Local energies of the cluster chain in a symmetry-breaking field

Each site n ∈ ℤ has a spin ½, with Pauli matrices Xₙ, Yₙ, Zₙ, and

H = Σₙ [−ZₙXₙ₊₁Zₙ₊₂ − 2 Zₙ − 1.5 Xₙ].

Bound the ground-state energy per site, e, by Barta's inequality with Jastrow functions.

Bounds are rounded outwards (lower ones down, upper ones and ⟨H⟩ up), but a fraction's decimal after ≈ is rounded to the nearest. Gaps come from the printed bounds.

No off-diagonal element in the z basis is positive. The ground state is then nonnegative, so for any ψ > 0, e is an average of the local energy Hψ/ψ per site over configurations, and at least its minimum.

For ψ = 1 the local energy is −4.5 on the repeated pattern ↑, −0.5 on ↓, −2.5 on ↑↓ and −11/6 on ↑↑↓, and a search of all patterns finds nothing lower than −4.5.

For ψ = Πₙ u^((1/2) Zₙ), lowering Zₙ multiplies ψ by u⁻¹.

pattern | local energy | at u = 2
↑ | −2 − 2.5u⁻¹ | −3.2500
↓ | 2 − 2.5u | −3.0000
↑↓ | −1.25(u⁻¹ + u) | −3.1250
↑↑↓ | −2/3 − (1/3)u⁻¹ − (5/6)u | −2.5000

Each piece of the local energy depends on at most three consecutive spins, so a configuration is a path through overlapping words, and the lowest is a cycle. The table shows a few, including the lowest from a search of them all, the pattern ↑, so e ≥ −3.25. In units of 1/4, the pieces that depend on a word's last spin and on none later add up to −13 on ↑↑↑, 7 on ↑↑↓, −28 on ↑↓↑, 4 on ↑↓↓, −9 on ↓↑↑, 3 on ↓↑↓, −12 on ↓↓↑, −12 on ↓↓↓. With V equal to 0 on ↑↑, −15 on ↑↓, 0 on ↓↑, 0 on ↓↓, adding V(word without its first spin) − V(word without its last) brings each to −13 or more.

For ψ = Πₙ u^((1/2) Zₙ) v^((1/2) ZₙZₙ₊₂), lowering Zₙ multiplies ψ by u⁻¹ v^(−Zₙ₋₂ − Zₙ₊₂).

pattern | local energy | at u = 20/9, v = 17/16
↑ | −2 − 2.5u⁻¹v⁻² | −2.9965
↓ | 2 − 2.5uv⁻² | −2.9212
↑↓ | −1.25(u⁻¹v⁻² + uv⁻²) | −2.9589
↑↑↓ | −2/3 − (1/3)u⁻¹ − (5/6)uv² | −2.9072
↑↑↑↓ | −1 − 0.25u⁻¹v⁻² − 0.625(u⁻¹v² + uv²) | −2.9851

With words of five spins, the search finds no cycle below the pattern ↑, so e ≥ −866/289 ≈ −2.9965.

A matrix-product state of bond dimension 8 gives e ≤ −2.94792. Each row below optimizes one factor for every product of z components of its type. The factors printed above were simplified, so a row of the same type can do better. A gap is the distance to −2.94792 as a fraction of |e| ≈ 2.94792.

products | factors | e ≥ | gap | some lowest patterns | ⟨H⟩ in ψ | time
one site | 1 | −3.202 | 8.6% | ↑, ↓ | −2.725 | 0.01 s
pairs, distance ≤ 1 | 2 | −3.202 | 8.6% | ↑, ↓, ↑↓ | −2.725 | 0.01 s
pairs, distance ≤ 2 | 3 | −2.991 | 1.5% | ↑, ↓, ↑↓ | −2.840 | 0.01 s
pairs, distance ≤ 3 | 4 | −2.991 | 1.5% | ↑, ↓, ↑↓ | −2.840 | 0.01 s
pairs, distance ≤ 4 | 5 | −2.987 | 1.3% | ↑, ↓, ↑↓ | −2.839 | 0.06 s
pairs, distance ≤ 5 | 6 | −2.987 | 1.3% | ↑, ↓, ↑↓ | −2.839 | 0.02 s
pairs, distance ≤ 6 | 7 | −2.987 | 1.3% | ↑, ↓, ↑↓ | not computed | 0.1 s
degree ≤ 4, distance ≤ 4 | 15 | −2.94842 | 0.017% | ↑, ↓, ↑↓ | −2.94773 | 0.09 s
degree ≤ 4, distance ≤ 5 | 26 | −2.94829 | 0.013% | ↑, ↓, ↑↓ | −2.94783 | 0.6 s

So local energies and that state give −2.94829 ≤ e ≤ −2.94792. The lower bound comes from the optimized factors of the row “degree ≤ 4, distance ≤ 5”, by a separate certificate that is not printed. For comparison, locally translation-invariant density matrices on six spins give e ≥ −2.94811 (0.1 s), a gap of 0.00019, which is 1.9 times narrower than the 0.00037 of local energies. Altogether, with those density matrices, −2.94811 ≤ e ≤ −2.94792.